Delsarte–Yudin and Cohn–Woo three-point bounds for 23 axes on ℝP⁶ with the Gaussian core exp(−5r²)

N = 23 undirected axes in ℝ⁷ act as classical particles. Two at an angle θ have the distance r = sin θ. The energy E sums exp(−5r²) over all 253 pairs, and E₀ is its minimum.

Bounds are rounded outwards (lower ones down, upper ones up). The percentages that pairs and triples leave or close come from the printed bounds.

With t = cos²θ, a pair has f(t) = exp(5t − 5). The zonal polynomials of ℝP⁶ are P₁ = (7t − 1)/6, P₂ = (33t² − 18t + 1)/16, P₃ = (143t³ − 143t² + 33t − 1)/32, P₄ = (4199t⁴ − 6188t³ + 2730t² − 364t + 7)/384, … By the addition theorem, each structure factor S_k = 1 + (2/23) Σ_pairs P_k(t) is a sum of squares. For h = Σ c_k P_k,
E = 264.5 c₀ − 11.5 h(1) + Σ_pairs (f − h) + 11.5 Σ_(k≥1) c_k S_k,
so E₀ ≥ 264.5 c₀ − 11.5 h(1) if h ≤ f and c₁, c₂, … ≥ 0.

Where should h touch f? The uniform moments are ⟨t^j⟩ = 1/7, 1/21, … If S₁ to S_m vanished, a particle's 22 partners would have Σ t^j = 23⟨t^j⟩ − 1 = 16/7, 2/21, … up to j = m. Rule m, the Gauss or Radau quadrature for these sums, puts w partners at each root t of a polynomial. As f's derivatives are nonnegative, its Hermite interpolant there is an h ≤ f. Each has c_k ≥ 0, and proves E₀ ≥ 11.5 Σ w f. The last column is the rule's own 1 + Σ w P_(m+1)(t), which no real configuration can make negative. All entries are calculated from the unrounded t and w.
m | polynomial | t (w) | f(t) | lower bound | S_(m+1)
1 | 77t − 8 | 0.104 (22) | 0.01133 | 2.8658 | 0.29
At m = 2 the rule needs w = −33 at t = 0. Rule 1 has S₃ = 1.7, S₄ = 0.55, S₅ = 1.2, S₆ = 1.0, S₇ = 0.91, and nothing negative up to k = 12, so by duality those degrees add nothing.

The tangent at t = 0.1 is, to 6 decimals,
h = 0.011109 + 0.055545(t − 0.1)
= 0.005554 + 0.055545t
= 0.013489 + 0.04761 P₁.
Here f − h = (t − 0.1)² f⁽²⁾(ξ)/2 ≥ 0, h(1) = 0.061099 and E₀ ≥ 2.865.

Rule 1 needs equiangular axes with Σ_z (x·z)(z·y) = (23/7) x·y. Among the 21 triangles on a pair, positive minus negative products of cosines would number (9/7)/√t = 3.9888, so 12.4944 would be positive, which isn't an integer. About one particle, each of its partners would see others at azimuthal cosines 0.244 (×12.494), −0.476 (×8.506), so (from the unrounded values) their structure factors on S⁵ would start 0, 0, 0.43, 0.24, 2, 1.61.

For three distinct particles x, y, z let u = x·y, v = x·z, p = y·z − uv and q = (1 − u²)(1 − v²). The zonal polynomials of the azimuths about x become Q₀ = 1, Q₁ = p, Q₂ = (6p² − q)/5, Q₃ = (8p³ − 3pq)/5, Q₄ = (80p⁴ − 48p²q + 3q²)/35, Q₅ = (24p⁵ − 20p³q + 3pq²)/7, … Averaged over triples, for i, j of the parity of k, M_k[i, j] = 21⟨u^i v^j Q_k⟩ + ⟨u^(i+j) (1 − u²)^k⟩ is positive semidefinite, by the same addition theorem, and the Gram determinant requires q ≥ p². A semidefinite program adds this up to total degree D, and interval arithmetic verifies its bound (D = 20 lost precision and is left out).
D | moments | nearest shells t (w) with w > 0.06, uncertified | lower bound | seconds
8 | 14 | 0.1 (22) | no gain | 0.1
12 | 33 | 0.1 (22) | no gain | 0.5
16 | 63 | 0.1 (22) | no gain | 1.5

The best of 1000 numerical descents has, numerically, 4 kinds of site (15 + 6 + 1 + 1). Its pairs lie at t = 0.054 (×15), 0.079 (×60), 0.102 (×45), 0.108 (×6), 0.114 (×15), 0.116 (×60), 0.118 (×15), 0.133 (×6), 0.142 (×30), 0.219 (×1), where f = 0.008822, 0.009988, 0.01121, 0.01156, 0.01189, 0.01203, 0.01217, 0.01313, 0.01373, 0.02015 (at the unrounded t). Its verified energy gives 2.8658 ≤ E₀ ≤ 2.8988. Pairs alone leave 1.1% of the upper bound. Triples close 0% of that at D = 8, 0% at D = 12 and 0% at D = 16, leaving 1.1%.